Blume–Emery–Griffiths model on the rectangular lattice, with J₁, J₂, J₃, K₁ and D

The infinite rectangular lattice consists of the integer points (x, y), with metric R² = x² + 2y². Each site has a spin S = 0 or ±1, and H = Σ J SᵢSⱼ + Σ K Sᵢ²Sⱼ² + Σ D Sᵢ², counting each pair once, with couplings labelled by symmetry class.

class | R² | example | pairs per site
1 | 1 | (0,0) to (1,0) | 1
2 | 2 | (0,0) to (0,1) | 1
3 | 3 | (0,0) to (1,1) | 2

Bound the ground-state energy per site, E₀, for (J₁, J₂, J₃, K₁, D) = (5, 2, 3, 5, 5), (3, −3, −2, 3, 2), (3, −1, −1, 1, 2), (4, 3, 1, 4, 1), (−20, −14, 4, 20, 1), (4, 2, 3, 1, 1) and (−6, −4, 1, −3, 5).

With spatial averages Q = ⟨S²⟩, C = ⟨SᵢSⱼ⟩ and X = ⟨Sᵢ²Sⱼ²⟩, the energy per site is E = J₁C₁ + J₂C₂ + 2J₃C₃ + K₁X₁ + DQ. An inequality that holds in every state of a small cluster can be averaged over all the cluster's symmetry images. That makes it a linear constraint on these moments in any configuration, periodic or not. Below, a, b, c, … are the values on a cluster's sites, in order, and brackets give the classes of their pairs. Each step adds a constraint that the last optimum violates, and minimizes E again. The steps were picked from a wider search, with the final certificate known.

For (5, 2, 3, 5, 5), E = 5Q + 5C₁ + 2C₂ + 6C₃ + 5X₁. Term by term, E ≥ −13 at the moments (Q, C₁, C₂, C₃, X₁) = (0, −1, −1, −1, 0).
On the pair a (0,0), b (1,0) [in class 1], ab + a²b² ≥ 0 in all 3² states, so L₁ = C₁ + X₁ ≥ 0. It was −1 at the last optimum; now linear programming gives E ≥ −8 at (0, −1, −1, −1, 1).
On (0,0), (1,1) [in class 3], a² + b² + 2ab ≥ 0 in all 3² states, so L₂ = Q + C₃ ≥ 0. It was −1; now E ≥ −3 at (1, −1, −1, −1, 1).
On the right triangle a (0,0), b (1,0), c (0,1) [ab in class 1; ac in 2; bc in 3], b² + c² + ab + ac + 2bc ≥ 0 in all 3³ states, so L₃ = 2Q + C₁ + C₂ + 2C₃ ≥ 0. It was −2; now E ≥ −1 at (1, 0, 0, −1, 0).
On the sites of L₁, −a² − b² + a²b² ≥ −1 in all 3² states, so L₄ = 1 − 2Q + X₁ ≥ 0. It was −1; now E ≥ −1/2 at (1/2, 0, 0, −1/2, 0).
The certificate is E + 1/2 = 3L₁ + 2L₂ + 2L₃ + (1/2)L₄ + (3/2)X₁, in which no term is negative. From above, a search of periodic cells suggests S = −1 at (0,0); S = +1 at (1,1); otherwise S = 0, with periods (2,0), (0,2) (4-site cell). Per cell SᵢSⱼ sums to 0 over 4, 0 over 4 and −4 over 8 pairs, which matches the optimum, so E₀ = −1/2.
Relative to the ordering energy (a uniformly random configuration’s energy minus this one’s), 50/9 + 1/2 = 109/18, the gap went 206%, 124%, 41%, 8.3%, 0, and dropping one constraint reopens it to 50% (L₁), 17% (L₂), 41% (L₃) or 8.3% (L₄). For general couplings the multipliers are J₁ − J₂ on L₁, 2J₃ − 2J₂ on L₂, J₂ on L₃, (2J₃ − D)/2 on L₄ and (2J₂ + 2K₁ + D − 2J₁ − 2J₃)/2 on X₁. Varying J₃ alone, the proof holds for 5/2 ≤ J₃ ≤ 9/2. Below 5/2 the structure is beaten by S = 0 everywhere, with moments (0, 0, 0, 0, 0). Above 9/2 it is beaten by S = −1 where x ≡ 0 mod 2; otherwise S = +1 (2-site cell), with moments (1, −1, 1, −1, 1).

For (3, −3, −2, 3, 2), E = 2Q + 3C₁ − 3C₂ − 4C₃ + 3X₁. With L₁ to L₄, E ≥ −7 at (0, −1, 1, 1, 1).
On (0,0), (0,1) [in class 2], the integer N = a−b has ⟨N⟩ = 0 and ⟨N²⟩ = 2Q − 2C₂, so N(N−1) ≥ 0 gives L₅ = Q − C₂ ≥ 0. It was −1; now E ≥ −5 at (1, −1, 1, 1, 1).
On the sites of L₃, (a+b−2c)(a+b−2c−1) ≥ 0 gives L₆ = 3Q + C₁ − 2C₂ − 2C₃ ≥ 0. It was −2; now E ≥ −9/4 at (1/2, 0, −1/4, 1, 0).
On the sites of L₃, (a+2b−3c)(a+2b−3c−1) ≥ 0 gives L₇ = 7Q + 2C₁ − 3C₂ − 6C₃ ≥ 0. It was −7/4; now E ≥ −5/3 at (1/2, 0, 1/3, 5/12, 0).
On the sites of L₃, b² + c² + ab − ac − 2bc ≥ 0 in all 3³ states, so L₈ = 2Q + C₁ − C₂ − 2C₃ ≥ 0. It was −1/6; now E ≥ −3/2 at (1/2, 0, 1/2, 1/4, 0).
On the sites of L₃, 2c² + ab − 2ac − 2bc + a²b² ≥ 0 in all 3³ states, so L₉ = 2Q + C₁ − 2C₂ − 2C₃ + X₁ ≥ 0. It was −1/2; now E ≥ −1 at (1/2, 0, 0, 1/2, 0).
The certificate is E + 1 = L₁ + L₄ + L₈ + L₉. Take S = −1 where x + y ≡ 0 mod 2; otherwise S = 0 (2-site cell). Per cell SᵢSⱼ sums to 0 over 2, 0 over 2 and 2 over 4 pairs, which matches the optimum, so E₀ = −1.
Relative to the ordering energy, 8/3 + 1 = 11/3, the gap went 164%, 109%, 34%, 18%, 14%, 0, and dropping one constraint reopens it to 27% (L₁), 27% (L₄), 18% (L₈) or 14% (L₉). The simpler choice of S = 0 everywhere has moments (0, 0, 0, 0, 0), so the certificate's nonzero term is L₄ = 1, and it lies 1 above the lower bound.

For (3, −1, −1, 1, 2), E = 2Q + 3C₁ − C₂ − 2C₃ + X₁. With L₁ to L₉, E ≥ −1 at (1/2, −1, 1/2, −1/4, 1).
The certificate is E + 1 = L₁ + L₈ + (1 + C₁). Take S = −1 where x + y ≡ 0 mod 2; otherwise S = +1 (2-site cell). Per cell SᵢSⱼ sums to −2 over 2, −2 over 2 and 4 over 4 pairs, and the moments are (1, −1, −1, 1, 1), so E₀ = −1.
Relative to the ordering energy, 16/9 + 1 = 25/9, dropping one constraint reopens the gap to 36% (L₁) or 24% (L₈). The simpler choice of S = 0 everywhere has moments (0, 0, 0, 0, 0), so the certificate's nonzero term is 1 + C₁ = 1, and it lies 1 above the lower bound.

For (4, 3, 1, 4, 1), E = Q + 4C₁ + 3C₂ + 2C₃ + 4X₁. With L₁ to L₉, E ≥ −5/2 at (1/2, 0, −1, 0, 0).
On the sites of L₃, 2c² + ab + 2ac + 2bc + a²b² ≥ 0 in all 3³ states, so L₁₀ = 2Q + C₁ + 2C₂ + 2C₃ + X₁ ≥ 0. It was −1; now E ≥ −2 at (1, −1, −1, 0, 1).
On the sites of L₃, a² + c² + ab + 2ac + bc ≥ 0 in all 3³ states, so L₁₁ = 2Q + C₁ + 2C₂ + C₃ ≥ 0. It was −1; now E ≥ −1 at (1/2, 0, −1/2, 0, 0).
The certificate is E + 1 = (5/2)L₁ + L₄ + (1/2)L₁₀ + L₁₁. Take S = −1 at (0,0); S = +1 at (0,1); otherwise S = 0, with periods (2,0), (0,2) (4-site cell). Per cell SᵢSⱼ sums to 0 over 4, −2 over 4 and 0 over 8 pairs, which matches the optimum, so E₀ = −1.
Relative to the ordering energy, 22/9 + 1 = 31/9, the gap went 44%, 29%, 0, and dropping one constraint reopens it to 73% (L₁), 29% (L₄), 4.8% (L₁₀) or 29% (L₁₁). For general couplings the multipliers are (2J₁ − J₂)/2 on L₁, (J₂ − D)/2 on L₄, (4J₃ − J₂)/2 on L₁₀, J₂ − 2J₃ on L₁₁ and (J₂ + 2K₁ + D − 2J₁ − 4J₃)/2 on X₁. Varying J₂ alone, the proof holds for 3 ≤ J₂ ≤ 4.

For (−20, −14, 4, 20, 1), E = Q − 20C₁ − 14C₂ + 8C₃ + 20X₁. With L₁ to L₁₁, E ≥ −61/2 at (1/2, 1, 1/2, −1/2, 0).
On the sites of L₁, −ab + a²b² ≥ 0 in all 3² states, so L₁₂ = −C₁ + X₁ ≥ 0. It was −1; now E ≥ −21 at (1, 1, 1, −1, 1).
On the sites of L₃, (3a−b−2c)(3a−b−2c−1) ≥ 0 gives L₁₃ = 7Q − 3C₁ − 6C₂ + 2C₃ ≥ 0. It was −4; now E ≥ −35/3 at (1, 1, 1/3, −1, 1).
On the sites of L₃, (2a−b−c)(2a−b−c−1) ≥ 0 gives L₁₄ = 3Q − 2C₁ − 2C₂ + C₃ ≥ 0. It was −2/3; now E ≥ −49/5 at (3/5, 1/5, 2/5, −3/5, 1/5).
On the rectangle a (0,0), b (1,0), c (0,1), d (1,1) [ab, cd in 1; ac, bd in 2; ad, bc in 3], N = a−b−c+d has ⟨N⟩ = 0 and ⟨N²⟩ = 4Q − 4C₁ − 4C₂ + 4C₃, so N(N−1) ≥ 0 gives L₁₅ = Q − C₁ − C₂ + C₃ ≥ 0. It was −3/5; now E ≥ −13/2 at (1/2, 0, 1/2, 0, 0).
The certificate is E + 13/2 = (13/2)L₄ + 6L₅ + 12L₁₂ + 8L₁₅ + (3/2)X₁. Take S = −1 where x ≡ 0 mod 2; otherwise S = 0 (2-site cell). Per cell SᵢSⱼ sums to 0 over 2, 1 over 2 and 0 over 4 pairs, which matches the optimum, so E₀ = −13/2.
Relative to the ordering energy, 86/9 + 13/2 = 289/18, the gap went 149%, 90%, 32%, 21%, 0, and dropping one constraint reopens it to 40% (L₄), 56% (L₁₂) or 21% (L₁₅). Dropping just L₅ costs nothing. As Q = 1/2 − (1/2)L₄ + (1/2)X₁, any configuration within ε of E₀ has 1/2 − (1/13)ε ≤ Q ≤ 1/2 + (1/3)ε.

For (4, 2, 3, 1, 1), E = Q + 4C₁ + 2C₂ + 6C₃ + X₁. With L₁ to L₁₅, E ≥ −6 at (1, −1, 1, −1, 1).
The certificate is E + 6 = 2L₃ + (3/2)L₄ + 2(1 + C₁) + 2(1 + C₃) + (1/2)(1 − X₁). Take S = −1 where x ≡ 0 mod 2; otherwise S = +1 (2-site cell). Per cell SᵢSⱼ sums to −2 over 2, 2 over 2 and −4 over 4 pairs, which matches the optimum, so E₀ = −6.
Relative to the ordering energy, 10/9 + 6 = 64/9, dropping one constraint reopens the gap to 28% (L₃). Dropping just L₄ costs nothing. As C₂ = 1 + L₃ + L₄ − (1 + C₁) − 2(1 + C₃) + (1 − X₁), and C₂ ≤ 1 always, any configuration within ε of E₀ has 1 − ε ≤ C₂ ≤ 1.

For (−6, −4, 1, −3, 5), E = 5Q − 6C₁ − 4C₂ + 2C₃ − 3X₁. With L₁ to L₁₅, E ≥ −6 at (1, 1, 1, 1, 1).
The certificate is E + 6 = (1/5)L₇ + (1/5)L₁₄ + 3L₁₅ + 3(1 − C₁) + 3(1 − X₁). Take S = +1 everywhere. Per cell SᵢSⱼ sums to 1 over 1, 1 over 1 and 2 over 2 pairs, which matches the optimum, so E₀ = −6.
Relative to the ordering energy, 2 + 6 = 8, dropping one constraint reopens the gap to 1.4% (L₁₄). Dropping just L₇ or L₁₅ costs nothing. For general couplings the multipliers are (−2J₂ − 2J₃ − D)/5 on L₇, (13J₂ + 8J₃ + 9D)/5 on L₁₄, −5J₂ − 2J₃ − 3D on L₁₅, −J₁ − J₂ − 2J₃ − D on (1 − C₁) and −K₁ on (1 − X₁). Varying D alone, the proof holds for 44/9 ≤ D ≤ 6.

The searches whose results were kept took 0.2 s.